Temple and Schur bounds for Mn₅ as a centred tetrahedron

All 5 sites are Mn³⁺ (s = 2). H = Σ J Sᵢ·Sⱼ over 10 bonds (model values, cm⁻¹):
J = 25 on 1–4
J = 22 on 4–5
J = 20 on 1–2, 1–3, 2–3, 2–5, 3–5
J = 10 on 2–4, 3–4
J = −5 on 1–5
Bound E(S), the lowest energy of total spin S, and find the ground state's spin.

Bounds are rounded outwards (lower ones down, upper ones up), and the squared elements w and the terms of Schur's sum are rounded up. Errors and differences come from the printed numbers.

With S(…) summing spins, H is H₀ = −5 S₁·S₅ + 20 S₂·S₃ + 10 S(2,3)·S₄ + 20 S(1,5)·S(2,3,4) plus V = 5 S₁·S₄ + 2 S₄·S₅. If S(1,5), S(2,3) and S(2,3,4) have spins a, b and c, H₀ has Kambe's levels ε = −12.5 a(a+1) + 5 b(b+1) − 5 c(c+1) + 10 S(S+1) − 120. Piece by piece,
  2 S₄·S(1,5) ≥ −2×2×(4 + 1) = −20
  3 S₁·S₄ ≥ −3×2×(2 + 1) = −18
Pairs in several pieces get their full J: 3 + 2 = 5 on 1–4. So V ≥ −20 − 18 = −38.

By Weyl, a sector's nth level is at least its nth ε − 38; ρ is this bound for n = 2. Its first Kambe state has ⟨H⟩ = η ≥ E, where each bond of V adds J × projection factors × the dot product of the groups it joins. V's squared elements w to other states follow from 6j symbols, and only nonzero ones are listed. Temple gives E ≥ η − Σw/(ρ − η) if η < ρ. The Schur complement gives E ≥ L if L < ρ and Σ w/(ε − 38 − L) ≤ η − L.

S = 0, 16 multiplets: (a, b, c) = (4, 2, 4) at ε = −440, (4, 3, 4) at −410, (4, 4, 4) at −370, (3, 1, 3) at −320, …
  η = −440 + 5×(1/2)×(1/2)×(−20) + 2×(1/2)×(1/2)×(−20) = −475, and ρ = −448.
  To (3, 2, 3) at −300: w = (5 − 2)²×9/7 < 11.58
  Temple: E ≥ −475 − 11.58/27 ≥ −475.4289.
  Schur: L = −475.0845 works, as 11.58/137.0845 ≤ 0.08448 ≤ 0.0845.

S = 1, 45 multiplets: (a, b, c) = (4, 3, 5) at ε = −440, (4, 2, 4) at −420, (4, 1, 3) at −400, (4, 4, 5) at −400, …
  η = −440 + 5×(1/2)×(2/5)×(−24) + 2×(2/5)×(1/2)×(−24) = −473.6, and ρ = −458.
  To (4, 3, 4) at −390: w = (5 + 2)²×22/75 < 14.374
  To (3, 3, 4) at −290: w = (5 − 2)²×22/15 = 13.2
  Temple: E ≥ −473.6 − 27.574/15.6 ≥ −475.3676.
  Schur: L = −474.0029 works, as 14.374/46.0029 + 13.2/146.0029 ≤ 0.312459 + 0.09041 = 0.402869 ≤ 0.4029.

Diagonalization certifies −475.075170 ≤ E(0) ≤ −475.075169. Errors from that upper end, relative to η − E ≈ −475 + 475.075169 = 0.075169, with Schur and Ritz keeping the lowest Kambe states exactly:
  Weyl: ≥ −478 (3891%)
  Temple: ≥ −475.4289 (471%)
  1 to 3 states: ≥ −475.0845 (12%), ≤ −475 (100%)
  5 states: ≥ −475.075178 (0.012%), ≤ −475.075102 (0.089%)
Second-order perturbation theory, −475 − 11.58/140 ≈ −475.0827, is too low by 10% of η − E.

For other spins Weyl gives E(2) ≥ −458 from (4, 4, 6), E(3) ≥ −398 from (4, 4, 6), E(4) ≥ −318 from (4, 4, 6), and no less for the rest. So S = 0 is lowest, by between −474.0029 + 475.075169 = 1.072269 and −473.6 + 475.07517 = 1.47517 cm⁻¹.